The best order of 5 unequal ions in a linear harmonic trap

5 classical particles move on the x axis: 3 of kind A (charge q = 1, trap energy 0.5x²) and 2 of kind B (charge q = 2, trap energy 1.5x²). A pair at distance r adds qq′/r. Find the order in the ground state, and enclose its energy E₀.

Bounds, including the cost of other orders, are rounded outwards (lower ones down, upper ones up) after allowing for numerical error, which can move even a round value, and the closest rival's energy is rounded down and its slack up. Percentages come from the printed bounds.

Clusters first. Write each trap energy as kx²/2. The k total 9, so Lagrange's identity bounds the trap energy below by Σ_pairs kk′r²/18, and each pair can be minimized alone.
pair | number | energy | best r | minimum
AA | 3 | (1/18)r² + 1/r | 2.08 | 0.7211
AB | 6 | (1/6)r² + 2/r | 1.817 | 1.6510
BB | 1 | (1/2)r² + 4/r | 1.587 | 3.7798
So E₀ ≥ 15.84. The sum of a triple's three such pair energies has the minimum (certified as below) AAA 2.414 (×1), ABA 4.235 (×6), ABB 7.610 (×3). Each pair lies in 3 triples, and dividing the total by 3 gives E₀ ≥ 16.88. The 5 clusters of 4, divided by 3, give 17.88.

In a fixed order each pair energy is convex in x′ − x, so it lies above its tangent at trial positions, a constant force qq′/r². The particles then decouple. With G the net force on one from the others, minimizing kx²/2 − Gx gives E ≥ E_trial − Σ (kx − G)²/(2k) for that whole order. Take AABBA at −2.2, −1.3, −0.3, 0.8, 2. For each later particle, a row gives the distance, the pair energy and the force on that particle.
A₁ | 0.9, 1.111, 1.235 | 1.9, 1.053, 0.554 | 3, 0.667, 0.222 | 4.2, 0.238, 0.057
A₂ | 1, 2, 2 | 2.1, 0.952, 0.454 | 3.3, 0.303, 0.092
B₃ | 1.1, 3.636, 3.306 | 2.3, 0.87, 0.378
B₄ | 1.2, 1.667, 1.389
particle | G | kx | slack
A₁ | −2.068 | −2.2 | 0.0087
A₂ | −1.311 | −1.3 | 6.1×10⁻⁵
B₃ | −1.13 | −0.9 | 0.0088
B₄ | 2.593 | 2.4 | 0.0062
A₅ | 1.916 | 2 | 0.0035
The rows' pair energies sum to 3.069 + 3.255 + 4.506 + 1.667, and the trap adds 6.360. The minimum for AABBA is therefore in [18.829, 18.857].

trial for AABBA | lower | upper | gap/E₀
equal spacing 1 from −2.2, matched to the equilibrium | 18.13 | 19.04 | 4.8%
equilibrium rounded to 0.1 | 18.829 | 18.857 | 0.15%
equilibrium rounded to 0.01 | 18.8507 | 18.8519 | 0.0064%
equilibrium rounded to 0.001 | 18.8517516 | 18.8517557 | 2.2×10⁻⁵%
Measured from the final upper bound, the cluster bounds leave 16%, 10% and 5.2%.

The closest rival, ABABA, taken at −2, −0.9, 0, 0.9, 2, has the unbalanced forces −0.203, 0.411, 0, −0.411, 0.203, so it can't go below its energy less its slack, 19.362 − 0.098 = 19.264. Certifying all 6 orders (up to reflection) at their equilibria, in interval arithmetic, took under 0.01 s.
rank | order | spacings | E, at least
1 | AABBA | 0.87, 0.99, 1.12, 1.17 | 18.8517546
2 | ABABA | 1.16, 0.88, 0.88, 1.16 | 19.346
3 | AAABB | 0.84, 0.73, 0.89, 1.14 | 19.815
4 | AABAB | 0.87, 0.97, 0.88, 0.89 | 19.88
5 | ABAAB | 1.15, 0.85, 0.67, 0.87 | 20.44
6 | BAAAB | 0.85, 0.65, 0.65, 0.85 | 21.58
The first equilibrium's energy is at most 18.8517547. So 18.8517546 ≤ E₀ ≤ 18.8517547, and the ground state is AABBA. Any inequivalent order costs at least 0.49 more, about 2.6% of E₀.